Entropy of multiple bonds with restricted valence on the square lattice

Each edge of the infinite square lattice has a bond order from 0 to 2, and the four orders at a vertex must sum to 1 or 7. All such assignments have weight 1. Bound κ = lim Z^(1/N), where Z sums these weights on a rectangle of N vertices, with the outgoing edges free. The entropy per vertex is ln κ.

Bounds are rounded outwards (lower ones down, upper ones up), and the gaps between them come from the printed numbers.

Let λₙ and μₙ be the growth factors of Z per row on an open strip and on a cylinder, with rows of n vertices. Building Z column by column instead uses a matrix S that is symmetric, because the weights are mirror symmetric. Rayleigh's principle for S, with half of a strip as trial vector, gives κ^(n−m) ≥ λₙ/λₘ for even m < n, and tr Sⁿ gives κⁿ ≤ μₙ for even n (Calkin–Wilf).

Each growth factor is the top eigenvalue of a transfer matrix T, in which a row stands for the n edges that lead to the next. Rows equivalent under spatial symmetry or exchanging 0 with 2 form one class. Entry (i, j) sums the weights of all rows of class j that can follow one of class i. Rows that are forbidden, or that nothing can follow, are left out.

With no vertices a row is one free edge, so λ₀ = 3.
Strip of 1, on 0, 1: T = [2 1; 2 0], so λ₁ = 1 + √3 ≈ 2.7321.
Strip of 2, on 00, 01, 02, 11: T = [2 2 0 1; 1 1 0 0; 0 0 1 0; 2 0 0 0] has the characteristic factor x² − 4x + 2, so λ₂ = 2 + √2 ≈ 3.4142.
Cylinder of 2, joined both ways round, on 00, 01, 11: T = [2 0 1; 0 1 0; 2 0 0] has the characteristic factor x² − 2x − 2, so μ₂ = 1 + √3 ≈ 2.7321.
Strip of 3, on 000, 001, 002, 010, 011, 021, 101, 111: T = [2 2 0 1 2 0 0 1; 1 0 0 1 1 0 0 0; 0 0 1 0 0 1 0 0; 1 2 0 0 0 0 1 0; 1 1 0 0 0 0 0 0; 0 0 1 0 0 0 0 0; 0 0 0 1 0 0 0 0; 2 0 0 0 0 0 0 0] has the characteristic factor x⁶ − 2x⁵ − 11x⁴ + 14x² + 2x − 2, so λ₃ ≈ 4.3530.
Cylinder of 3, on 000, 001, 011, 111: T = [0 3 0 1; 1 0 1 0; 0 1 0 0; 2 0 0 0] has the characteristic factor x⁴ − 6x² + 2, so μ₃ ≈ 2.3761.
Strip of 4, on 0000, 0001, 0002, 0010, 0011, 0021, 0022, 0101, 0102, 0110, 0111, 0211, 0220, 0221, 1001, 1011, 1021, 1111: T = [2 2 0 2 2 0 0 0 0 1 2 0 0 0 1 0 0 1; 1 1 0 1 0 0 0 0 0 1 1 0 0 0 0 0 0 0; 0 0 1 0 0 0 0 0 1 0 0 1 0 0 0 0 0 0; 1 1 0 1 1 0 0 1 0 0 0 0 0 0 0 1 0 0; 1 0 0 1 1 0 0 0 0 0 0 0 0 0 0 0 0 0; 0 0 0 0 0 1 1 0 0 0 0 0 0 0 0 0 0 0; 0 0 0 0 0 2 1 0 0 0 0 0 0 0 0 0 1 0; 0 0 0 1 0 0 0 1 0 0 0 0 0 0 0 0 0 0; 0 0 1 0 0 0 0 0 0 0 0 0 0 1 0 0 0 0; 1 2 0 0 0 0 0 0 0 0 0 0 0 0 1 0 0 0; 1 1 0 0 0 0 0 0 0 0 0 0 0 0 0 0 0 0; 0 0 1 0 0 0 0 0 0 0 0 0 0 0 0 0 0 0; 0 0 0 0 0 0 0 0 0 0 0 0 1 0 0 0 0 0; 0 0 0 0 0 0 0 0 1 0 0 0 0 0 0 0 0 0; 1 0 0 0 0 0 0 0 0 1 0 0 0 0 0 0 0 0; 0 0 0 1 0 0 0 0 0 0 0 0 0 0 0 0 0 0; 0 0 0 0 0 0 1 0 0 0 0 0 0 0 0 0 0 0; 2 0 0 0 0 0 0 0 0 0 0 0 0 0 0 0 0 0], so λ₄ ≈ 5.7079.
Cylinder of 4, on 0000, 0001, 0011, 0022, 0101, 0111, 1111: T = [2 0 4 0 0 0 1; 0 2 0 0 0 1 0; 1 0 1 0 0 0 0; 0 0 0 1 0 0 0; 0 0 0 0 1 0 0; 0 1 0 0 0 0 0; 2 0 0 0 0 0 0] has the characteristic factor x³ − 3x² − 4x + 2, so μ₄ ≈ 3.8951.

Each eigenvalue lies between a Rayleigh quotient and the largest ratio (Tv)ᵢ/vᵢ of a positive vector (Collatz–Wielandt), and what follows uses those enclosures unrounded, or the exact values. The table skips some odd n, takes the best m, and gives the least gap so far in ln κ over the entropy, Δ ≈ 0.29 per vertex.
n | m | κ ≥ | κ ≤ | gap/Δ | time
1 | 0 | 0.9106 | – | – | <0.01 s
2 | 0 | 1.0668 | 1.6529 | 151% | <0.01 s
3 | 2 | 1.2749 | – | 90% | <0.01 s
4 | 2 | 1.2929 | 1.4049 | 29% | <0.01 s
5 | 4 | 1.3211 | – | 21% | <0.01 s
6 | 4 | 1.3257 | 1.3623 | 9.4% | <0.01 s
8 | 6 | 1.3340 | 1.3505 | 4.2% | 0.03 s
10 | 8 | 1.3363 | 1.3459 | 2.5% | 0.7 s
12 | 10 | 1.3371 | 1.3435 | 1.6% | 8 s

Parity matters here: μ₃^(1/3) = 1.3344 is below κ.

Altogether 0.2905 ≤ ln κ ≤ 0.2953. With activities exp(∓0.2/2) for state 1, μ₁₂ gives κ ≤ 1.2780 and κ ≤ 1.4124. By convexity, with κ ≥ 1.3371, its share ρ of the edges obeys 0.226 ≤ ρ ≤ 0.274.